Three proposed lower bounds for one electron and charges 3/4 and 1/4 at R = 0.8

In atomic units and in the continuum, h = −∇²/2 − 3/(4r₁) − 1/(4r₂), with the centres fixed 0.8 apart. E is its lowest level.
Test these claims.
(a) Give the centres 2/3 and 1/3 of the kinetic energy: E ≥ −(9/32)/(2/3) − (1/32)/(1/3).
(b) The 1s orbital of the first centre is that atom's exact ground state, so perturbing it to first order gives E ≥ −9/32 − (1/4)·(1 − 1.6·e^(−1.2))/0.8.
(c) By Teller's theorem the total energy, with the repulsion (3/16)/0.8, is at least that of the separated parts, so E ≥ −9/32 − (3/16)/0.8.

Final and intermediate bounds are rounded outwards (lower ones down, upper ones up) unless marked otherwise, with their coefficients and those of P rounded in the safe direction. Gaps come from the printed bounds.

1. A bound that holds. Put ξ = (r₁ + r₂)/0.8, η = (r₂ − r₁)/0.8, x = (1 − η)/2 and ψ = (ξ + c)^σ·e^(βη − pξ)P(x), with σ = 0.8/(2p) − 1. Then hψ/ψ + 2p²/0.8² = (GP/P − f)/(2r₁r₂), where y = 1/(ξ + c),
f = σ[2pc + σ + 1 − 2(p(c² − 1) + cσ)y + (σ − 1)(c² − 1)y²] and GP = x(1 − x)(4(p² − β²)P + 4βP′ − P″) + (1 − 2x)((2β − 0.4)P − P′).
By Barta's inequality, P > 0 and GP ≥ P·max f prove that h is at least −2p²/R², with R the distance between the centres. P comes from the power series, and a polynomial is nonnegative on [0, 1] if its coefficients' running sums are.
At p = 0.386, σ = 0.8/0.772 − 1 ≈ 0.036269, and c = 1 gives f ≤ 0.0656 − 0.0026y ≤ 0.0656 for 0 < y ≤ 1/2.
With β = 0.15, P = 1 − 0.166x + 0.075x² has GP − 0.0656P = 0.0004 + 0.0018736x + 0.004002656x² + 0.046942144x³ − 0.0379488x⁴, with running sums 0.0004, 0.0022736, 0.006276256, 0.0532184, 0.0152696.
So E ≥ −2·0.386²/0.8² ≥ −0.4657.

2. A trial state. Take e^(−0.38ξ)Y with Y = 1 + 0.2η + 0.04η². The volume element is (ξ² − η²)dξ dη. So for charges Z₁ and Z₂ and a decay rate w in ξ, ⟨h⟩ = 2⟨w²(ξ² − 1) + (1 − η²)Y′²/Y² − R(Z₁ + Z₂)ξ − R(Z₁ − Z₂)η⟩/(R²⟨ξ² − η²⟩), with separate averages over ξ and η. The weight e^(−0.76ξ) on ξ > 1 gives ⟨ξ⟩ = 44/19 and ⟨ξ²⟩ = 2561/361. Also
Y² = 1 + 0.4η + 0.12η² + 0.016η³ + 0.0016η⁴ and (1 − η²)Y′² = 0.04 + 0.032η − 0.0336η² − 0.032η³ − 0.0064η⁴.
The weight Y² has mean 1.04032 on |η| < 1, and gives ⟨η⟩ = 1280/9753, ⟨η²⟩ = 23465/68271 and ⟨(1 − η²)Y′²/Y²⟩ = 86/3251. So
⟨h⟩ ≈ 2(0.38²·6.0942 + 0.026453 − 0.8·2.3158 − 0.4·0.13124)/(0.8²(7.0942 − 0.34370)), and ⟨h⟩ ≤ −0.4623.

3. The claims.
(a) comes to −0.5157 (rounded down), and is sound. The best share for the first is 3/4, which gives −1/2.
(b) comes to −0.4432 (rounded down), and is false: the trial state lies at least 0.0191 below it. E is concave in the second charge, so its tangent is an upper bound.
(c) comes to −0.5156 (rounded up). That's true, as E ≥ −0.4657, but the argument fails. Teller's theorem is about the Thomas–Fermi functional, not the Schrödinger equation.

Result: −0.4657 ≤ E ≤ −0.4623. Relative to the trial state's total binding, 0.4623, the gaps are 0.74% (local energy) and 11.6% (claim (a)).